The transverse-field Ising model on a 15-site fragment of the kagome lattice, at Γ = 0.5

With Pauli matrices on 15 sites, H = C − Γ Σ Xᵢ and C = Σ J ZᵢZⱼ over 21 bonds:
J = 1 on the path 5–6–…–10, 1–2, 1–4, 2–4, 3–6, 3–7, 4–8, 4–9, 5–11, 6–11, 7–12, 8–12, 9–13, 10–13, 13–14, 13–15, 14–15
Bound the lowest energy E₀.

Bounds are rounded outwards (lower ones down, upper ones up), and the values g(b) are rounded down before they are summed. Errors come from the printed bounds.

C is least, −7, in 4374 configurations, such as {4,5,7,13} down, which frustrates 1–2, 3–6, 6–11, 8–9, 8–12, 9–10, 14–15. So −7 − 15×0.5 = −14.5 ≤ E₀ ≤ −7.5, the energy with every X = 1. Give each site half of its bonds' energy, of size at most ½Σ|J|. Xᵢ anticommutes with that, so E₀ ≥ −9×√(0.5² + 1²) − 6×√(0.5² + 2²) ≥ −22.432. That ignores frustration. Sharing out only 0.1C, and bounding the rest by C's minimum, E₀ ≥ −0.9×7 − 9×√(0.5² + 0.1²) − 6×√(0.5² + 0.2²) ≥ −14.121.

No off-diagonal element is positive, so E₀ ≥ min Hψ/ψ over configurations, for any ψ > 0 (Barta). Take ψ = r^(C/2) with r = 0.61. If flipping site i raises C by 2bᵢ, then Hψ/ψ = Σ g(bᵢ) with g(b) = −b/2 − 0.5×0.61ᵇ, which is at least −2.07 at b = 4, −1.187 at 2, −0.5 at 0, −0.344 at −2, −1.612 at −4. The worst configuration at each value of C:
C | configurations | down spins of the worst | Hψ/ψ
−7 | 4374 | {4,5,7,13} | 3g(4) + g(2) + 11g(0) ≥ −12.897
−3 | 10,206 | {4,6,13} | 3g(4) + 9g(0) + 3g(−2) ≥ −11.742
1 | 10,206 | {4,5,7} | 2g(4) + g(2) + 7g(0) + 4g(−2) + g(−4) ≥ −11.815
5 | 5670 | {4,13} | 2g(4) + 6g(0) + 5g(−2) + 2g(−4) ≥ −12.084
9 | 1890 | {1,6} | g(4) + g(2) + 4g(0) + 6g(−2) + 3g(−4) ≥ −12.157
13 | 378 | {6} | g(4) + 3g(0) + 7g(−2) + 4g(−4) ≥ −12.426
17 | 42 | {1} | g(2) + g(0) + 8g(−2) + 5g(−4) ≥ −12.499
21 | 2 | {} | 9g(−2) + 6g(−4) ≥ −12.768
So Barta's bound is E₀ ≥ −12.897.

The eigenvector certifies −12.14667 ≤ E₀ ≤ −12.14666. It has mean X ≈ 0.77, and weight ≈ 0.86 on the 4374 minima of C. Optimized Barta and Rayleigh bounds, with sizes counted after symmetry, and errors from that upper end relative to the 4.64666 that it gains below −7.5:
  log ψ ∝ C (1 parameter): −12.893 (16%) and −12.105 (0.90%)
  a weight per bond (18 parameters, 0.2 s): −12.671 (11%) and −12.109 (0.81%)
  + ZᵢZⱼ at distance 2 (36 parameters, 1 s): −12.353 (4.4%) and −12.1396 (0.15%)
  + all ZᵢZⱼ (69 parameters, 2 s): −12.328 (3.9%) and −12.1416 (0.11%)
  + any function of each bᵢ (81 parameters, 9 s): −12.200 (1.1%) and −12.1460 (0.014%)
Minimizing ⟨H⟩ subject only to ⟨O†O⟩ ≥ 0 needs no enumeration. It gives −13.207 (23%; 219 moments) with O spanned by 1 and single Paulis and −12.830 (15%; 525 moments, 0.1 s) with bond ZZ too.

The two simple lower bounds at other fields, each retuned, with wC shared out among the sites and the rest bounded by C's minimum:
Γ | w | anticommutation ≥ | r | Barta ≥ | E₀ ≤
0.25 | 0.05 | −10.57 | 0.51 | −9.87 | −9.40
1 | 0.25 | −21.24 | 0.717 | −19.31 | −18.33
3 | 0.7 | −49.69 | 0.865 | −47.29 | −46.49
10 | 1 | −151.64 | 0.953 | −150.84 | −150.49